The three lowest ¹D levels of He, with all forces screened at κ = 0.005

Two electrons move in continuous space around a fixed nucleus of charge 2. In atomic units,
H = p₁²/2 + p₂²/2 − 2exp(−0.005r₁)/r₁ − 2exp(−0.005r₂)/r₂ + exp(−0.005r₁₂)/r₁₂.
The ¹D sector has L = 2, even parity and symmetry in the positions of 1 and 2. Its continuum starts at E∞, the screened 1s energy of He⁺. Enclose its lowest levels E₁ ≤ E₂ ≤ E₃, relative to the binding energies Bₖ = E∞ − Eₖ, taking the bound on E₄ from a homotopy.

Bounds and the final ranges are rounded outwards (lower ends down, upper ends up), but Ritz values along the path to the nearest. Gaps, shortfalls and margins come from the printed numbers, unless stated otherwise.

The start. Dropping exp(−0.005r₁₂)/r₁₂ leaves H(0), two electrons in −2exp(−0.005r)/r. Counting nodes in interval arithmetic gives −1.990018719 ≤ E∞ ≤ −1.990018718. Every other orbital lies above −0.50, and twice that exceeds E∞, so below E∞ one electron stays in 1s. Screening raises a level by between 0 and 0.01:
orbital | Coulomb | screened ≥ | Coulomb + 0.01
3d | −0.22222 | −0.21236 | −0.21222
4d | −0.12500 | −0.11526 | −0.11500
5d | −0.08000 | −0.07042 | −0.07000
6d | −0.05556 | −0.04617 | −0.04556
7d | −0.04082 | −0.03165 | −0.03082
8d | −0.03125 | −0.02233 | −0.02125
9d | −0.02469 | −0.01604 | −0.01469
10d | −0.02000 | −0.01164 | −0.01000
11d | −0.01653 | −0.00847 | −0.00653
12d | −0.01389 | −0.00616 | −0.00389
13d | −0.01183 | −0.00444 | −0.00183
Adding E∞, the lowest ¹D levels of H(0) are at least −2.20238 (1s3d), −2.10528 (1s4d), −2.06044 (1s5d), −2.03619 (1s6d), −2.02167 (1s7d), −2.01235 (1s8d), −2.00606 (1s9d), −2.00166 (1s10d), −1.99849 (1s11d), −1.99618 (1s12d) and −1.99446 (1s13d).

The homotopy. H(t) = H(0) + t exp(−0.005r₁₂)/r₁₂ increases with t, so a lower bound on a level holds for all later t. Each step picks a t at which level j is still under the known bound ρ on level j + 1, and bounds level j by Temple's inequality, Eⱼ ≥ ⟨H⟩ − σ²/(ρ − ⟨H⟩), for a function of 183 terms with variance σ². It starts from H(0)'s level 11, and rounds each bound down:
t | known | ⟨H(t)⟩ | σ² | new
0.185 | E₁₁ ≥ −1.99446 | −1.994613 | 1.83e-8 | E₁₀ ≥ −1.99474
0.345 | E₁₀ ≥ −1.99474 | −1.994955 | 4.66e-8 | E₉ ≥ −1.99518
0.49 | E₉ ≥ −1.99518 | −1.995450 | 7.27e-8 | E₈ ≥ −1.99572
0.63 | E₈ ≥ −1.99572 | −1.996049 | 9.40e-8 | E₇ ≥ −1.99634
0.775 | E₇ ≥ −1.99634 | −1.996651 | 1.07e-7 | E₆ ≥ −1.997
0.92 | E₆ ≥ −1.997 | −1.997319 | 1.10e-7 | E₅ ≥ −1.99767
1 | E₅ ≥ −1.99767 | −1.999501 | 1.35e-7 | E₄ ≥ −1.99958
So the index falls from 11 to 4, and that level's Ritz value at t = 1 is −1.99950.

The lowest Ritz values along the path, in the homotopy's space of 183 terms:
t | E₁ | E₂ | E₃ | E₄ | E₅
0 | −2.20237 | −2.10528 | −2.06044 | −2.03618 | −2.02166
0.25 | −2.15154 | −2.07723 | −2.04293 | −2.02441 | −2.01334
0.5 | −2.10770 | −2.05311 | −2.02794 | −2.01438 | −2.00630
0.75 | −2.07078 | −2.03289 | −2.01545 | −2.00608 | −2.00052
1 | −2.04077 | −2.01655 | −2.00544 | −1.99950 | −1.99601

Temple and Lehmann. Take the bound on E₄ as ρ = −1.99958. No level lies between E₃ and ρ, so (H − E₃)(H + 1.99958) ≥ 0. Any ψ with ⟨H⟩ < −1.99958 and variance σ² then gives E₃ ≥ ⟨H⟩ − σ²/(−1.99958 − ⟨H⟩). Temple's bound uses the third Rayleigh–Ritz function, and Lehmann's the function that maximizes the right-hand side, among
ψ = [w₂²P(Ω) + w₁w₂P(Ω − 2) + w₁²P(Ω − 4)] exp(−2r₁ − 0.15r₂) + [w₂²P(Ω − 2) + w₁w₂P(Ω − 3)] exp(−2r₁ − 2r₂) + (1 ↔ 2),
where wⱼ = xⱼ + iyⱼ, and each P(n) is any polynomial of degree n in r₁, r₂, r₁₂ (absent for n < 0). The table gives the Ritz upper bound, that function's variance, the two lower bounds, and the gap from Lehmann to Ritz.
Ω | terms | Ritz | σ² | Temple | Lehmann | gap/B₃ | seconds
1 | 4 | −0.019 | 1.34 | – | – | – | 0.05
2 | 12 | −2.0033 | 2.18e-5 | −2.0092 | −2.0064 | 0.20 | 0.2
3 | 29 | −2.00480 | 3.40e-5 | −2.0114 | −2.00567 | 0.056 | 0.4
4 | 59 | −2.00531 | 2.97e-5 | −2.0105 | −2.00563 | 0.021 | 0.8
5 | 107 | −2.00542 | 1.25e-5 | −2.0076 | −2.00558 | 0.010 | 3
6 | 177 | −2.005438 | 3.68e-6 | −2.00607 | −2.005536 | 0.0064 | 6
Up to Ω = 1 the Ritz value exceeds −1.99958, so no lower bound is given. Interval arithmetic certifies −2.005536 ≤ E₃ ≤ −2.005438, and the upper bound gives the scale B₃ ≈ 0.01542.

A certificate of 10 terms:
ψ = (r₂ + 0.0139r₁₂ − 0.107r₂² − 0.00133r₂r₁₂ + 0.00247r₂³ + 0.0000281r₂²r₁₂) w₂² exp(−2r₁ − 0.15r₂) + (−0.0239 + 0.00119r₁₂) w₁w₂ exp(−2r₁ − 0.15r₂) + (5.46r₂ + 3.34r₁₂) w₂² exp(−2r₁ − 2r₂) + (1 ↔ 2)
has ⟨H⟩ ≈ −2.001912 and σ² ≈ 8.78e-6. Subtracting 8.78e-6/0.002332 gives E₃ ≥ −2.00568, which is 0.016 B₃ short of the upper bound. Refitting without each term in turn, with unrounded coefficients, multiplies the shortfall by 9.3, 1.0, 14, 1.1, 20, 1.1, 1.0, 1.0, 1.0, 1.0.

Where the slack in E₃ is. By quadrature, each range of the larger distance holds these shares of the Ritz function's probability and variance:
max(r₁, r₂) | probability at Ω = 5 | σ² at Ω = 2 | σ² at Ω = 5
below 0.2 | < 0.1% | < 0.1% | 0.2%
0.2 to 3 | 0.2% | 23.1% | 59.7%
3 to 30 | 24.9% | 64.8% | 33.5%
30 to 90 | 74.9% | 12.0% | 5.6%
above 90 | < 0.1% | 0.1% | 1.0%

Level 2. The lower bound on E₃, rounded down, now serves as ρ = −2.0056, with
ψ = [w₂²P(Ω) + w₁w₂P(Ω − 2) + w₁²P(Ω − 4)] exp(−2r₁ − 0.19r₂) + [w₂²P(Ω − 2) + w₁w₂P(Ω − 3)] exp(−2r₁ − 2r₂) + (1 ↔ 2).
Ω | terms | Ritz | σ² | Temple | Lehmann | gap/B₂ | seconds
1 | 4 | −2.0139 | 4.70e-5 | −2.0196 | −2.0184 | 0.17 | 0.08
2 | 12 | −2.01597 | 6.18e-5 | −2.0220 | −2.0171 | 0.043 | 0.3
3 | 29 | −2.01646 | 5.37e-5 | −2.0215 | −2.01692 | 0.017 | 0.7
4 | 59 | −2.01653 | 2.56e-5 | −2.0189 | −2.01680 | 0.010 | 1
5 | 107 | −2.016548 | 8.30e-6 | −2.01731 | −2.01673 | 0.0069 | 3
6 | 177 | −2.016550 | 2.14e-6 | −2.01675 | −2.016630 | 0.0030 | 7
So −2.016630 ≤ E₂ ≤ −2.016550, and the upper bound gives the scale B₂ ≈ 0.02653.

A certificate of 9 terms:
ψ = (r₂ + 0.019r₁₂ − 0.052r₂² − 0.019r₁r₂ + 0.019r₁r₁₂ − 0.00053r₁₂² − 0.00085r₂³ + 0.0011r₁r₂² − 0.0011r₁r₂r₁₂) w₂² exp(−2r₁ − 0.19r₂) + (1 ↔ 2)
has ⟨H⟩ ≈ −2.010029 and σ² ≈ 3.06e-5. Subtracting 3.06e-5/0.004429 gives E₂ ≥ −2.01694, which is 0.015 B₂ short of the upper bound. Refitted without each term in turn, the shortfall grows by factors of 3.8, 1.1, 1.6, 1.1, 1.1, 1.1, 1.3, 1.1, 1.1.

Uncertified moments of three trial functions for E₂, where a cusp is the mean logarithmic slope of ψ at contact:
function | Ritz, Ω = 2 | Lehmann, Ω = 2 | Ritz, Ω = 6
⟨r₁⟩ = ⟨r₂⟩ | 11.65 | 17.71 | 10.90
⟨r₁₂⟩ | 22.57 | 34.68 | 21.08
⟨1/r₁₂⟩ | 0.05487 | 0.03087 | 0.06230
cusp in r₁ (Kato's value: −2) | −2.000 | −2.000 | −2.000

Level 1. The lower bound on E₂, rounded down, now serves as ρ = −2.0167, with
ψ = [w₂²P(Ω) + w₁w₂P(Ω − 2) + w₁²P(Ω − 4)] exp(−2r₁ − 0.56r₂) + [w₂²P(Ω − 2) + w₁w₂P(Ω − 3)] exp(−2r₁ − 2r₂) + (1 ↔ 2).
Ω | terms | Ritz | σ² | Temple | Lehmann | gap/B₁ | seconds
0 | 1 | −2.014 | 0.00492 | – | – | – | 0.05
1 | 4 | −2.0359 | 7.96e-4 | −2.078 | −2.063 | 0.53 | 0.08
2 | 12 | −2.0398 | 3.26e-4 | −2.054 | −2.0436 | 0.075 | 0.3
3 | 29 | −2.04063 | 7.86e-5 | −2.0440 | −2.04115 | 0.010 | 0.8
4 | 59 | −2.040753 | 1.30e-5 | −2.04130 | −2.040797 | 8.7e-4 | 2
5 | 107 | −2.0407662 | 1.54e-6 | −2.040831 | −2.0407698 | 7.1e-5 | 4
6 | 177 | −2.04076749 | 1.57e-7 | −2.0407741 | −2.04076778 | 5.7e-6 | 8
Up to Ω = 0 the Ritz value exceeds −2.0167, so no lower bound is given. At Ω = 2, by the unrounded values, Lehmann gives up about 5.5e-4 in ⟨H⟩ to cut σ² from 3.26e-4 to 9.48e-5. So −2.04076778 ≤ E₁ ≤ −2.04076749, and the upper bound gives the scale B₁ ≈ 0.05075.

A certificate of 8 terms:
ψ = (1 + 0.35r₂ + 0.037r₁₂ − 0.086r₁r₂ + 0.085r₁r₁₂ + 0.0067r₂³ + 0.0074r₁r₂r₁₂ − 0.0074r₁r₁₂²) w₂² exp(−2r₁ − 0.56r₂) + (1 ↔ 2)
has ⟨H⟩ ≈ −2.04029 and σ² ≈ 5.09e-5. Subtracting 5.09e-5/0.02359 gives E₁ ≥ −2.0425, which is 0.034 B₁ short of the upper bound. Refitted without each term in turn, the shortfall grows by factors of 3.7, 3.4, 1.8, 2.0, 2.0, 10, 1.4, 1.4.

What mattered for E₁. With the space at Ω = 5 restricted in one way at a time, the unrounded bounds lie this far from the unrounded Ritz value at Ω = 6, in units of B₁:
restriction | terms | Ritz above | Lehmann below
full space | 107 | 2.4e-5 | 4.5e-5
without exp(−2r₁ − 2r₂) | 80 | 8.4e-5 | 0.0012
no r₁₂ in P | 48 | 8.1e-4 | 0.047
even powers of r₁₂ in P | 68 | 6.0e-5 | 0.012
P linear in r₁₂ | 78 | 3.0e-5 | 0.0017
P quadratic in r₁₂ | 95 | 2.4e-5 | 1.3e-4
only the factor w₂² | 76 | 6.0e-5 | 0.0035

What the starting level buys:
start at t = 0 | steps in t | E₄ ≥ | margin over E₃'s upper bound, in B₃
E₄ ≥ −2.03619 | none | −2.03619 | too low
E₅ ≥ −2.02167 | 0.3 | −2.02278 | too low
E₆ ≥ −2.01235 | 0.27, 0.515 | −2.01442 | too low
E₇ ≥ −2.00606 | 0.245, 0.465, 0.68 | −2.00883 | too low
E₈ ≥ −2.00166 | 0.225, 0.425, 0.615, 0.81 | −2.00492 | 0.034
E₉ ≥ −1.99849 | 0.21, 0.395, 0.57, 0.74, 0.915 | −2.00203 | 0.22
E₁₀ ≥ −1.99618 | 0.195, 0.365, 0.525, 0.68, 0.84, 1 | −1.99994 | 0.36
E₁₁ ≥ −1.99446 | 0.185, 0.345, 0.49, 0.63, 0.775, 0.92, 1 | −1.99958 | 0.38

What follows. One unit of energy is about 27.211 eV, and the approximate values come from the lower ends. The last 2 columns show how far each lower bound falls short of the best upper one, divided by that level's scale.
k | Bₖ | ≈ Bₖ in eV | H(0) | Lehmann
1 | 0.05074877 to 0.05074907 | 1.38 | 3.2 | 5.7e-6
2 | 0.026531 to 0.026612 | 0.722 | 3.3 | 0.0030
3 | 0.015419 to 0.015518 | 0.420 | 3.6 | 0.0064
The fourth ¹D level is bound by at most 0.0096.